Magnetization steps of spins 1/2 on a polyhedron of 2 triangles and 9 quadrilaterals

All 12 sites have spin s = 1/2. H = Σ J Sᵢ·Sⱼ over 21 bonds:
J = 1 on the path 1–2–…–12, 1–6, 1–8, 2–5, 3–8, 3–9, 4–12, 5–11, 6–11, 7–10, 9–12
Bound the lowest energy E(S) of each total spin. With M the total Sᶻ, which M are provably the ground state's in H − hM?

Bounds on E(S) are rounded outwards (lower ones down, upper ones up), and the largest ε is rounded up. Gaps, steps and percentages come from the printed numbers.

The polarized state has E(6) = 21×0.25 = 5.25. A magnon Σ uᵢS⁻ᵢ lowers this by ε if εuᵢ = Σⱼ J sⱼ(uᵢ − uⱼ). Here Σⱼ J sⱼ is 1.5 on {1,2,4,7,10,12} and 2 on {3,5,6,8,9,11}, which leads to ε(ε − 1)(ε − 3/2)²(ε − 2)²(ε − 5/2)²(ε² − 4ε + 5/2)² = 0. The largest ε is the top root of ε² − 4ε + 5/2, just under 3.2248 (2-fold). Magnons are bosons whose hard cores and SᶻSᶻ repulsion (J > 0) only raise the energy, so E(6 − k) ≥ 5.25 − 3.2248k, and ε is the saturation field.

For S = 3, split H − 2M into solvable pieces, whose minima add up to a lower bound. S(A) sums the spins on the sites A, and a ⊗ b → c gives the sizes of two spins and of their sum. M′ is a piece's own M:
  S₁·S₂ − M′ is least at 1/2 ⊗ 1/2 → 0: −0.75 − 1×0 = −0.75; likewise S₄·S₁₂ and S₇·S₁₀
  0.5 S(3,8,9)² − M′ is least at spin 1/2: 0.5×0.75 − 1×(1/2) = −0.125; likewise S(5,6,11)²
  S(1,7)·S(6,8) − M′ is least at 1 ⊗ 1 → 0: −2 − 1×0 = −2; likewise S(2,4)·S(3,5) and S(9,11)·S(10,12)
The pieces' fields total 2×1 = 2 on every site. Subtract the squares' s(s+1) terms, 2.25. The sum is −3×0.75 − 2×0.125 − 3×2 − 2.25 = −10.75, so at M = S, E(S) ≥ −10.75 + 2S.

A moment bound minimizes ⟨H⟩ requiring only ⟨O†O⟩ ≥ 0 for spin polynomials O of a given degree (at degree 3, scalars and vectors on connected sites), and that S² acts as S(S+1) in the moments used. From degree 2 it also uses two facts about a sector's lowest state: ⟨[H, Sᵢ·Sⱼ×Sₖ]⟩ = 0, and ⟨[O, [H, O]]⟩ ≥ 0 for O = Σ c Sᵢ·Sⱼ. At S = 3 the sizes are 10 (<0.1 s), 162 (0.3 s) and 774 (1 s) moments. Certified bounds on E(S), with the pieces retuned for each S:
S | multiplets | magnons ≥ | pieces ≥ | degree 1 ≥ | degree 2 ≥ | degree 3 ≥ | trial ≤
5 | 11 | 2.025 | 1.916 | −5.043 | 1.999 | 2.025 | 2.026
4 | 54 | −1.200 | −1.417 | −7.672 | −1.073 | −0.945 | −0.836
3 | 154 | −4.425 | −4.750 | −9.767 | −3.561 | −3.438 | −3.304
2 | 275 | −7.650 | −6.750 | −11.333 | −5.362 | −5.247 | −4.972
1 | 297 | −10.874 | −7.750 | −12.373 | −6.558 | −6.454 | −6.248
0 | 132 | −14.099 | −8.250 | −12.893 | −7.117 | −7.066 | −7.061

Relative to the spectrum's width, about 5.25 + 7.061 = 12.311, the worst gaps to the trial energies are 57% for magnons (at S = 0), 14% for pieces (at S = 2), 57% for degree 1 (at S = 5), 3.2% for degree 2 (at S = 2) and 2.2% for degree 3 (at S = 2).

M = S is lowest wherever its trial energy − hS is below the lower bound − hS′ of every other spin S′. That proves these steps below saturation:
  M = 0 between h = 0 and −6.454 + 7.061 = 0.607
  M = 1 between h = −6.248 + 7.066 = 0.818 and −5.247 + 6.248 = 1.001
  M = 2 between h = −4.972 + 6.454 = 1.482 and −3.438 + 4.972 = 1.534
  M = 3 between h = −3.304 + 5.247 = 1.943 and −0.945 + 3.304 = 2.359
  M = 4 between h = −0.836 + 3.438 = 2.602 and 2.025 + 0.836 = 2.861
  M = 5 between h = 2.026 + 0.945 = 2.971 and 5.25 − 2.026 = 3.224
The widest of these, at M = 0, spans 19% of the saturation field.